A donor in a prolate valley

The masses along x, y and z are 1, 1 and 2. In effective atomic units H = ½p_x² + ½p_y² + 0.25p_z² − 1/r. Enclose E, the lowest level with L_z = m = 0 and odd parity under z → −z, in the 3D continuum.

Bounds are rounded outwards (lower ones down, upper ones up), and each ε up to which W ≥ 0 is proved is rounded down. Gaps and percentages come from the printed numbers.

Lowering every inverse mass to 0.5 leaves a Coulomb level with n = 2, so E ≥ −1/(2·0.5·2²) ≥ −0.2500. The kinetic energy contains 0.25(p_x² + p_y² + p_z²) and 0.25(p_x² + p_y²). Each can take part of the charge, as a Coulomb problem in 3 and 2 dimensions with n ≥ 2 and 1/2. Shares in the ratio 2 : 0.125 give E ≥ −1/4.25 ≥ −0.2353. From above, the trial function r e^(−λr) with nℓ = 2p has ⟨H⟩ = 0.35λ² − 0.5λ, and λ = 0.71 gives E ≤ −0.1785.

To prove E ≥ ε, show that H − ε has no negative eigenvalue. For a share t of the kinetic energy, write H − ε = [t(p² + λ²)/2 − 1/r] + W. The bracket is diagonal in the Sturmians, which are Coulomb functions with the common exponent λ and ⟨1/r⟩ = 1. Its entries are tλn − 1, with n = radial nodes + ℓ + 1, so only the first few are negative. W is a sum of squares ‖Xψ‖². Projecting each Xψ on a few Sturmians can only lower it, and leaves a finite matrix (Bazley–Fox).

Take t = 0.5, λ = 0.87 and ε = −0.1893, so that W = 0.25(p_x² + p_y²) + 0.000075. Drop the last term, which is positive. Let c₁ to c₁₂ be ψ's coefficients on (nℓ) = 2p, 3p, 4p, 4f, 5p, 5f, 6p, 6f, 6h, 7p, 7f, 7h. The bracket is nonnegative on all others, and on these it gives
  −0.13c₁² + 0.305c₂² + 0.74c₃² + 0.74c₄² + 1.175c₅² + 1.175c₆² + 1.61c₇² + 1.61c₈² + 1.61c₉² + 2.045c₁₀² + 2.045c₁₁² + 2.045c₁₂².
Projected on n ≤ 6, the term in p_x² + p_y² adds
  0.1726(c₁ + (12/25)c₂ − (2√10/125)c₃ + 0.9107c₄ − (√5/25)c₅ + (9√5/50)c₆ − (3√35/125)c₇ + (9√10/125)c₈ − (√14/50)c₁₀ + (3√3/50)c₁₁)²
  + 0.2088(c₂ + (7√10/40)c₃ − (√10/40)c₄ − (√5/12)c₅ + (3√5/8)c₆ − (√35/20)c₇ + (3√10/20)c₈ − (√14/24)c₁₀ + (√3/8)c₁₁)²
  + 0.2284(c₃ − (1/7)c₄ + (√2/3)c₅ − (√2/14)c₆ − (√14/7)c₇ + (6/7)c₈ − (√35/21)c₁₀ + (√30/14)c₁₁)²
  + 0.2712(c₄ + (5√2/24)c₆ − (1/6)c₈ + (√35/6)c₉ − (√30/72)c₁₁ + (√105/36)c₁₂)²
  + 0.2030(c₅ − (3/14)c₆ − (√70/14)c₁₀ + (3√15/14)c₁₁)²
  + 0.2589(c₆ − (√15/15)c₁₁ + (√210/15)c₁₂)².
The sum has the diagonal 0.0426, 0.554, 1.03, 1.16, 1.44, 1.64, 1.70, 1.84, 1.87, 2.14, 2.25, 2.31. Eliminating c₁₂ down to c₁ gives the pivots 2.31, 2.25, 2.13, 1.87, 1.83, 1.68, 1.60, 1.40, 1.11, 0.975, 0.506, 0.0088. With no negative pivots, E ≥ −0.1893.

Now every square is projected on n ≤ N + 1 and ℓ ≤ max ℓ + 1. The upper bound is Rayleigh–Ritz's on n ≤ N, with its own λ, and both are checked in interval arithmetic.
N | max ℓ | functions | λ | t | lower | upper | gap/binding | seconds, given λ
2 | 1 | 1 | 0.9 | 0.47 | −0.1934 | −0.1785 | 0.080 | 0.05
3 | 2 | 2 | 0.85 | 0.49 | −0.1900 | −0.1785 | 0.062 | 0.05
4 | 3 | 4 | 1.2 | 0.25 | −0.18630 | −0.18516 | 0.0061 | 0.04
6 | 5 | 9 | 1.2 | 0.25 | −0.18568 | −0.185523 | 8.5e-4 | 0.04
8 | 7 | 16 | 1.5 | 0.16 | −0.185578 | −0.1855540 | 1.3e-4 | 0.05
11 | 10 | 30 | 1.5 | 0.16 | −0.1855621 | −0.18555657 | 3.0e-5 | 0.05
15 | 11 | 54 | 2 | 0.092 | −0.18555789 | −0.18555722 | 3.6e-6 | 0.05
21 | 13 | 98 | 2 | 0.092 | −0.185557340 | −0.185557267 | 3.9e-7 | 0.06
The binding energy obeys 0.185557267 ≤ −E ≤ 0.185557340, and relative gaps use its lower end. The earlier lower bounds fall short of the best upper one by 35% (heaviest mass), 27% (split charge) and 2.0% (the worked projection).

At N = 11 and ε = −0.1855621, W = 0.42(p_x² + p_y²) + 0.17p_z² + 0.0055621. Without the term in p_x² + p_y², the bound is −0.38; without p_z², the bound is −0.33.

Keeping only the lowest angular momenta, at N = 11 and the same λ, with t searched afresh:
max ℓ | its weight in ψ at N = 21 (uncertified) | lower | upper
1 | 0.9728 | −0.1949 | −0.1785
3 | 0.0266 | −0.18577 | −0.18531
5 | 5.7e-4 | −0.1855666 | −0.1855501
7 | 1.2e-5 | −0.1855622 | −0.18555643

At N = 11 and λ = 1.5, a small t leaves more Sturmians with tλn < 1, and a large t makes W ≥ 0 fail sooner:
t | 1/(tλ) | W ≥ 0 is proved up to ε = | lower
0.02 | 33.3 | −0.0225 | none found
0.04 | 16.7 | −0.0450 | none found
0.09 | 7.41 | −0.1013 | −0.1855639
0.16 | 4.17 | −0.1800 | −0.1855621
0.32 | 2.08 | −0.3600 | −0.361

The best Ritz function's moments (uncertified), with the first trial's in brackets, are ⟨1/r⟩ ≈ 0.371 (0.355), ⟨x² + y²⟩ ≈ 7.13 (5.95), ⟨z²⟩ ≈ 6.66 (8.93), ⟨p_x² + p_y²⟩ ≈ 0.171 (0.202) and ⟨p_z²⟩ ≈ 0.401 (0.302).

Other levels, bounded the same way:
sector | level | lower | upper | level − E ≥ | ≤
m = 0, even in z | 1 | −0.62077 | −0.62071 | −0.43522 | −0.43515
m = 1, even in z | 1 | −0.14172 | −0.14170 | 0.04383 | 0.04386
m = 1, odd in z | 1 | −0.07309 | −0.07307 | 0.11246 | 0.11249

Varying the mass along z:
mass along z | binding at least | at most
0.6 | 0.09098 | 0.09099
1.4 | 0.15221 | 0.15223
2 | 0.18555 | 0.18556
2.8 | 0.22140 | 0.22141